Ground-state bootstrap of an anharmonic well in a magnetic field

A spinless particle of unit mass and charge moves in ℝ², with ħ = 1, in a uniform field B = 2 across the plane. H = ½(p − A)² + V, with A = ½B(−y, x) and
  V = 0.5(x² − 2)² + y² + 0.5x²y².
Bound the ground energy E₀ on both sides.

Bounds, including those on trial energies, are rounded outwards (lower ones down, upper ones up). Widths, growth factors and percentages come from the printed numbers, and keep two significant digits.

Expanded,
  H = 0.5p_x² + 0.5p_y² − xp_y + yp_x + 0.5x⁴ + 0.5x²y² − 1.5x² + 1.5y² + 2.
Means are averaged over the symmetries (x, y) → (−x, −y); y → −y with complex conjugation. The equations of motion are
  i[H, x] = p_x + y
  i[H, y] = p_y − x
  i[H, p_x] = p_y − 2x³ − xy² + 3x
  i[H, p_y] = −p_x − x²y − 3y
and stationarity gives
  O = xy: ⟨xp_y⟩ + ⟨yp_x⟩ − ⟨x²⟩ + ⟨y²⟩ = 0
  O = xp_x: ⟨p_x²⟩ + ⟨xp_y⟩ + ⟨yp_x⟩ − 2⟨x⁴⟩ − ⟨x²y²⟩ + 3⟨x²⟩ = 0
  O = yp_y: ⟨p_y²⟩ − ⟨xp_y⟩ − ⟨yp_x⟩ − ⟨x²y²⟩ − 3⟨y²⟩ = 0
No operator lowers the ground energy, so ⟨O†[H, O]⟩ ≥ 0:
  O = x − iy: −⟨xp_y⟩ + ⟨yp_x⟩ + ⟨x²⟩ + ⟨y²⟩ + 1 ≥ 0
  O = p_x + ip_y: −⟨p_x²⟩ − ⟨p_y²⟩ + 2⟨x³p_y⟩ − ⟨x²yp_x⟩ + ⟨xy²p_y⟩ − 3⟨xp_y⟩ − 3⟨yp_x⟩ + 3.5⟨x²⟩ + 0.5⟨y²⟩ ≥ 0
  O = p_x − ip_y: ⟨p_x²⟩ + ⟨p_y²⟩ − 2⟨x³p_y⟩ + ⟨x²yp_x⟩ − ⟨xy²p_y⟩ + 3⟨xp_y⟩ + 3⟨yp_x⟩ + 3.5⟨x²⟩ + 0.5⟨y²⟩ ≥ 0
  O = p_x − ix: −⟨p_x²⟩ + ⟨xp_y⟩ − ⟨yp_x⟩ − 2⟨x⁴⟩ − ⟨x²y²⟩ + 6⟨x²⟩ + 0.5⟨y²⟩ − 1 ≥ 0
  O = p_y − iy: −⟨p_y²⟩ + ⟨xp_y⟩ − ⟨yp_x⟩ − ⟨x²y²⟩ + 0.5⟨x²⟩ − 3⟨y²⟩ + 2 ≥ 0
Products of x and p are Weyl-ordered.

The lowest Landau level and V ≥ 0 give E₀ ≥ 1. With mixed moments, H equals 1.1 + 0.5x²y² + Σ v†Gv, where the positive pivots of G's Gaussian elimination show that it is a sum of squares:
  v = (x², 1), G = [0.5, −1.01; −1.01, 2.16], pivots ≈ 0.50, 0.12
    v†Gv = 0.5x⁴ − 2.02x² + 2.16
  v = (p_y, ip_x, iy, x), G = [0.5, −0.39, −0.82, −0.5; −0.39, 0.5, 0.5, 0.44; −0.82, 0.5, 1.5, 0.79; −0.5, 0.44, 0.79, 0.52], pivots ≈ 0.50, 0.20, 0.056, 0.0067
    v†Gv = 0.5p_x² + 0.5p_y² − xp_y + yp_x + 0.52x² + 1.5y² − 1.26
So E₀ ≥ 1.1.

By themselves, squares O†O with O above weight 2 add nothing, since their leading terms can't cancel. They count in the rows that impose both ⟨O†O⟩ ≥ 0 and ⟨O†[H, O]⟩ ≥ 0. The weights are 1 for x and y and 2 for each momentum. The table has the least and greatest ⟨H⟩ that the constraints allow, for all O up to a weight, from exactly checked semidefinite duals. The width between them is relative to E₀ − min V ≈ 2.39.

constraints | free moments | lower | upper | width | seconds
squares only | 9 | 1.24 | none | — | 0.06
both, weight 2 | 7 | 1.24 | 2.79 | 0.65 | 0.1
both, weight 3 | 15 | 2.28 | 2.74 | 0.19 | 0.1
both, weight 4 | 24 | 2.3851 | 2.429 | 0.018 | 0.3
both, weight 5 | 39 | 2.3862870 | 2.3898 | 0.0015 | 1
both, weight 6 | 55 | 2.38629197 | 2.38629249 | 2.2×10⁻⁷ | 6

A trial state with 46 oscillator states a mode gives E₀ ≤ 2.38629200. With constraints left out at weight 5, each bound's distance from the opposite end of the best interval, [2.38629197, 2.38629200], grows by the factor in brackets:

restriction | lower | upper
momenta appear in no product | 2.16 (×45000) | 2.75 (×100)
no product of two momenta | 2.3832 (×620) | 2.441 (×16)
no O above weight 2 mixes variables | 2.360 (×5300) | 2.49 (×30)
⟨O†[H, O]⟩ ≥ 0 only to weight 4, stationarity kept | 2.3851 (×240) | 2.429 (×12)
⟨O†O⟩ only to weight 4 | 2.386243 (×9.8) | 2.408 (×6.2)

With ⟨H⟩ at most the trial state's energy, the constraints bound other means, beside uncertified values.

mean of | certified at weight 5 | an optimum with squares only
L = xp_y − yp_x | [1.01020, 1.01030] | 1.44
x² + y² | [1.57407, 1.57413] | 2.23
x² − y² | [1.13859, 1.13865] | 1.79
(x² + y²)² | [3.65228, 3.65246] | not fixed

The trial states (x + iy)ᵐ exp(−(x² + y²)/4v) have energies
  m = 0: 0.25/v + 2 + 2v² ≤ 2.945 at v = 0.4
  m = 1: 0.5/v + 1 + 6v² ≤ 3.164 at v = 0.35
At B = 0, weight 5 and a trial state put the ground energy in [2.046192, 2.046257], so the diamagnetic shift is in [0.3400349, 0.3401000]. Keeping the zero-field state adds B²⟨x² + y²⟩/8 ≈ 0.755, which is 120% above the shift's upper bound. In other fields, at weight 5:

B | E₀ | ⟨xp_y − yp_x⟩
1 | [2.14441, 2.14497] | [0.3844, 0.3856]
3 | [2.6884, 2.6970] | [1.898, 1.995]
4 | [3.0234, 3.0258] | [2.836, 2.872]